A correlation in the three-level solid-on-solid model on the medial bow-tie lattice

The infinite medial bow-tie lattice has sites A to E in each cell (x,y). The bonds are A–B, A–C, A–D(0,−1), A–E(0,−1), B–C, B–C(−1,0), B–D, C–E, D–E, D–E(−1,0) and their translates, where a bare letter means cell 0. Each site has a height h = 0 to 2, with steps gᵢⱼ = |hᵢ − hⱼ|, and eᵢ is 1 at either wall (h = 0 or 2) and 0 between them. The Boltzmann weight has a factor (3/4)^gᵢⱼ for each bond and (2/3)^eᵢ for each site. Bound ⟨gᵢⱼ⟩ on sites D and E, averaged over the lattice's symmetries, in any periodic Gibbs state.

Bounds are rounded outwards (lower ones down, upper ones up), and the gaps between them come from the printed numbers.

Averaging over lattice symmetries and reflecting the heights keeps a state Gibbs. In a Gibbs state any finite set of free sites has Boltzmann probabilities given its boundary (the Dobrushin–Lanford–Ruelle equations), but the boundary's distribution is unknown. So any quantity's average lies between its least and greatest conditional mean, and terms that average to zero by symmetry may be added to it first. The tables give these conditional means, with one boundary state for each distinct row of means, and in each ⟨X⟩ is the wanted average.

Let site 0 = B be free, with the boundary 1 = A, 2 = C, 3 = C(−1,0), 4 = D. Take X = g₀₂, Y = e₀, V = e₂ and W = (e₂ + e₃ + e₄)/3. By symmetry ⟨Y⟩ = ⟨V⟩ and ⟨Y⟩ = ⟨W⟩.
boundary | odds 0:1:2 | X | Y | V | W | X + (5/8)(Y − V) − (5/12)(Y − W) | X + (7/16)(Y − V) + (9/11)(Y − W)
0000 | 65536:31104:6561 | 0.4285 | 0.6986 | 1 | 1 | 0.366 | 0.050
0001 | 4096:3456:729 | 54/91 | 0.5827 | 1 | 2/3 | 0.368 | 0.342
0002 | 256:216:81 | 54/79 | 337/553 | 1 | 1 | 0.602 | 0.193
0011 | 256:384:81 | 78/103 | 337/721 | 1 | 1/3 | 0.369 | 0.634
0012 | 16:24:9 | 6/7 | 25/49 | 1 | 2/3 | 0.616 | 0.515
0022 | 2:3:2 | 1 | 4/7 | 1 | 1 | 0.911 | 0.462
0100 | 4096:3456:729 | 0.5827 | 0.5827 | 0 | 2/3 | 0.982 | 0.769
0101 | 256:384:81 | 337/721 | 337/721 | 0 | 1/3 | 0.704 | 0.782
0102 | 16:24:9 | 25/49 | 25/49 | 0 | 2/3 | 0.894 | 0.605
0111 | 48:128:27 | 75/203 | 75/203 | 0 | 0 | 0.446 | 0.8334
0112 | 3:8:3 | 3/7 | 3/7 | 0 | 1/3 | 0.657 | 0.694
0200 | 256:216:81 | 104/79 | 337/553 | 1 | 1 | 1.235 | 0.826
0201 | 16:24:9 | 8/7 | 25/49 | 1 | 2/3 | 0.902 | 0.801
0211 | 3:8:3 | 1 | 3/7 | 1 | 1/3 | 0.603 | 0.828
1000 | 4096:3456:729 | 54/91 | 0.5827 | 1 | 1 | 0.506 | 0.069
1001 | 256:384:81 | 78/103 | 337/721 | 1 | 2/3 | 0.507 | 0.361
1002 | 16:24:9 | 6/7 | 25/49 | 1 | 1 | 0.755 | 0.242
1011 | 48:128:27 | 26/29 | 75/203 | 1 | 1/3 | 0.487 | 0.650
1012 | 3:8:3 | 1 | 3/7 | 1 | 2/3 | 0.742 | 0.555
1022 | 9:24:16 | 8/7 | 25/49 | 1 | 1 | 1.041 | 0.528
1100 | 256:384:81 | 337/721 | 337/721 | 0 | 2/3 | 0.843 | 0.509
1101 | 48:128:27 | 75/203 | 75/203 | 0 | 1/3 | 0.585 | 0.561
1102 | 3:8:3 | 3/7 | 3/7 | 0 | 2/3 | 0.796 | 0.421
1111 | 27:128:27 | 27/91 | 27/91 | 0 | 0 | 261/728 | 0.669
X + (5/8)(Y − V) − (5/12)(Y − W) is least at 1111, so ⟨X⟩ ≥ 261/728. X + (7/16)(Y − V) + (9/11)(Y − W) is greatest at 0111, so ⟨X⟩ ≤ 0.8334.

Let sites 0 = B and 1 = C be free, with the boundary 2 = A, 3 = C(−1,0), 4 = D, 5 = B(1,0), 6 = E. Take X = g₀₁, Y = (e₀ + e₁)/2 and V = (e₃ + e₄ + e₅ + e₆)/4. By symmetry ⟨Y⟩ = ⟨V⟩.
boundary | X | Y | V | X + (1/11)(Y − V) | X + (3/11)(Y − V)
00000 | 0.552 | 0.651 | 1 | 0.520 | 0.457
00001 | 0.593 | 0.585 | 3/4 | 0.578 | 0.548
00002 | 0.648 | 0.602 | 1 | 0.612 | 0.539
00011 | 0.6316 | 0.5237 | 1/2 | 0.634 | 0.638
00012 | 0.694 | 0.549 | 3/4 | 0.676 | 0.639
00022 | 0.781 | 0.585 | 1 | 0.743 | 0.668
00101 | 0.5934 | 0.5193 | 1/2 | 0.595 | 0.599
00102 | 0.637 | 0.538 | 3/4 | 0.618 | 0.579
00111 | 0.59342 | 0.45997 | 1/4 | 0.613 | 0.651
00112 | 0.645 | 0.488 | 1/2 | 0.644 | 0.642
00122 | 0.717 | 0.526 | 3/4 | 0.697 | 0.656
00202 | 0.6669 | 239/428 | 1 | 0.627 | 0.546
00211 | 0.627 | 0.481 | 1/2 | 0.625 | 0.622
00212 | 0.66368 | 163/319 | 3/4 | 0.642 | 0.598
00222 | 0.714 | 69/125 | 1 | 0.673 | 0.592
01111 | 0.55968 | 157/389 | 0 | 0.596 | 0.66975
01112 | 0.6026 | 187/431 | 1/4 | 0.619 | 0.653
01122 | 0.6613 | 0.4753 | 1/2 | 0.659 | 0.655
01212 | 22/35 | 7/15 | 1/2 | 0.626 | 0.619
10000 | 0.5934 | 0.5193 | 1 | 0.550 | 0.462
10001 | 0.593 | 0.460 | 3/4 | 0.567 | 0.514
10002 | 0.6454 | 0.4879 | 1 | 0.599 | 0.506
10011 | 0.5934 | 0.4137 | 1/2 | 0.586 | 0.570
10012 | 0.652 | 0.450 | 3/4 | 0.625 | 0.570
10022 | 0.730 | 0.499 | 1 | 0.684 | 0.593
10101 | 0.5597 | 157/389 | 1/2 | 0.551 | 0.533
10102 | 0.6026 | 187/431 | 3/4 | 0.574 | 0.516
10111 | 0.534 | 0.360 | 1/4 | 0.544 | 0.564
10112 | 0.5845 | 0.3989 | 1/2 | 0.575 | 0.557
10202 | 22/35 | 7/15 | 1 | 0.580 | 0.483
10211 | 0.570 | 75/191 | 1/2 | 0.560 | 0.541
11111 | 0.4886 | 0.3200 | 0 | 0.5177 | 0.576
X + (1/11)(Y − V) is least at 11111, so ⟨X⟩ ≥ 0.5177. X + (3/11)(Y − V) is greatest at 01111, so ⟨X⟩ ≤ 0.6698.

Using every such identity gives a linear program for the boundary states' probabilities. Each row below adds one set of free sites, which replaces any that it contains. Gaps are relative to |⟨gᵢⱼ⟩ − 8/9|, the distance from random states, which is 0.307 at the last row's midpoint.
region added | unknowns | ⟨gᵢⱼ⟩ ≥ | ⟨gᵢⱼ⟩ ≤ | gap | time
each single site | 58 | 0.429 | 0.663 | 76% | 0.01 s
B, C | 87 | 0.550 | 0.605 | 18% | 0.01 s
A, B | 192 | 0.561 | 0.601 | 13% | 0.04 s
C(−1,0), B | 388 | 0.561 | 0.596 | 11% | 0.1 s
A, B, C | 392 | 0.561 | 0.595 | 11% | 0.09 s
B, C, D | 757 | 0.572 | 0.592 | 6.5% | 1 s
B, C, D, E | 508 | 0.572 | 0.592 | 6.5% | 0.3 s
B(0,−1), C(0,−1), D(0,−1), E(0,−1), A | 770 | 0.573 | 0.591 | 5.9% | 2 s

In row 5, the range is [0.513, 0.759] from one region and its own symmetries alone, [0.544, 0.622] with identities between single sites and [0.561, 0.597] with those between pairs. The largest shifts, in total variation, that each neighbour alone can cause in a site's distribution sum to as much as 4×14/79 ≈ 0.709, so Dobrushin's criterion proves the Gibbs state unique. With the weight (3/4)^(gᵢⱼ) changed to w^(gᵢⱼ), row 5 gives [0.085, 0.136] at w = 2/5, [0.344, 0.394] at w = 3/5, [0.662, 0.680] at w = 5/6 and [0.740, 0.746] at w = 10/11.